Ground state of 32 particles with the Yukawa repulsion exp(−4r)/r in a hard-walled ball

32 identical classical particles are confined to the ball ρ ≤ 1 in 3 dimensions. Each of the 496 pairs adds v = exp(−4r)/r, with r the straight-line distance. Enclose the lowest energy E₀ over all configurations.

Bounds are rounded outwards (lower ones down, upper ones up). Gaps come from the printed bounds.

The tangent in r² at r = 1.44 gives v ≥ 0.0095846 − 0.003567r² (rounded outwards). All points lie in a ball of squared radius 1, so Σ_pairs r² ≤ 1024, and E₀ ≥ 1.10.

The best of 600 numerical descents (point group C3v), with its particles grouped by ρ, and with distances and energies from the unrounded positions:
particles | ρ | nearest r | Σv within
1 | 0.001 | 0.999 | 0
31 | 1 | 0.63 to 0.65 | 10.113
Pairs between rows add 0.568. The total, verified and rounded up, gives E₀ ≤ 10.681.

Let K(x, x′) = Σ_m K_m(ρ, ρ′) P_m(cos γ), with Legendre polynomials of the angle γ at the centre. If each K_m is a positive semidefinite form in a few functions of ρ, then Σ_ij K, with i = j included, is a sum of squares. Subtracting it and sharing the one-body terms among the pairs gives E₀ ≥ 496 min [v − 2K(x, x′) + W(x) + W(x′)] with W = −K(x, x)/31. With functions adapted to the trial configuration above, a semidefinite program picks K at sampled positions, and the minimum is then bounded rigorously on small cells that cover all positions. Its dual, the relaxed optimum, is a pair distribution that no configuration need have. The table gives its (uncertified) particle count and mean ρ in zones cut midway between the rows above, omitting zones with under 0.01 and merging neighbours whose means nearly coincide. Gaps are relative to 32a|v′(a)| = 13.9, with a = 0.637 the median nearest distance.
functions for m = 0, 1, … | relaxed optimum | lower bound | gap | seconds
3 1 1 1 | 32 at 1 | 5.20 | 39% | 4.2
4 2 2 2 1 1 | 1 at ≈0, 31 at 1 | 8.81 | 13% | 4.4
5 3 3 2 2 1 1 1 1 | 1.05 at 0.03, 30.95 at 1 | 10.485 | 1.4% | 5.9
6 4 3 3 3 2 2 1 1 1 1 0 1 | 1.14 at 0.08, 30.86 at 1 | 10.523 | 1.1% | 8.5
7 5 4 4 4 3 3 2 3 2 2 1 1 | 1 at ≈0, 31 at 1 | 10.530 | 1.1% | 7.3

A harmonic costs nothing on a thin shell where its own sum vanishes. On the trial's largest row, the unrounded angles give Σ_ij P_m(cos γ) = 0.0004, 0.003, 0.02, 0.11, 0.24, 0.51, 0.59, 3.29, 24.59, 199.04, 19.45, 21.33 for m = 1 to 12. Of the best kernel's gap of 0.151 (with shares from unrounded values), 41% is the trial's Σ_ij K, led by m = 9 (12%), m = 8 (8%), m = 6 (7%) and m = 5 (5%). Passing from sampled positions to whole cells loses 7%, and the rest is pairs above the minimum.

The number n of particles with ρ < 0.5 is 1 in the trial and 1 in the best kernel's relaxed optimum. Once n is fixed, pairs with two, one or no particles there can have separate minima. For n = 1 a new kernel gives 31 × 0.01721 + 465 × 0.021486 ≥ 10.524. One more kernel is made for n = 0 and one for n = 2 to 32 together (27 s in all), and each n takes the best bound from any kernel, the earlier ones included:
n | E, at least
0 | 10.910
1 | 10.530
2 | 10.554
3 | 10.682
4 to 32 | 10.829
Bounds above 10.681 rule out all but n = 1 and 2 for a ground state. In all, 10.530 ≤ E₀ ≤ 10.681, a gap of 1.1% against the tangent's 69%.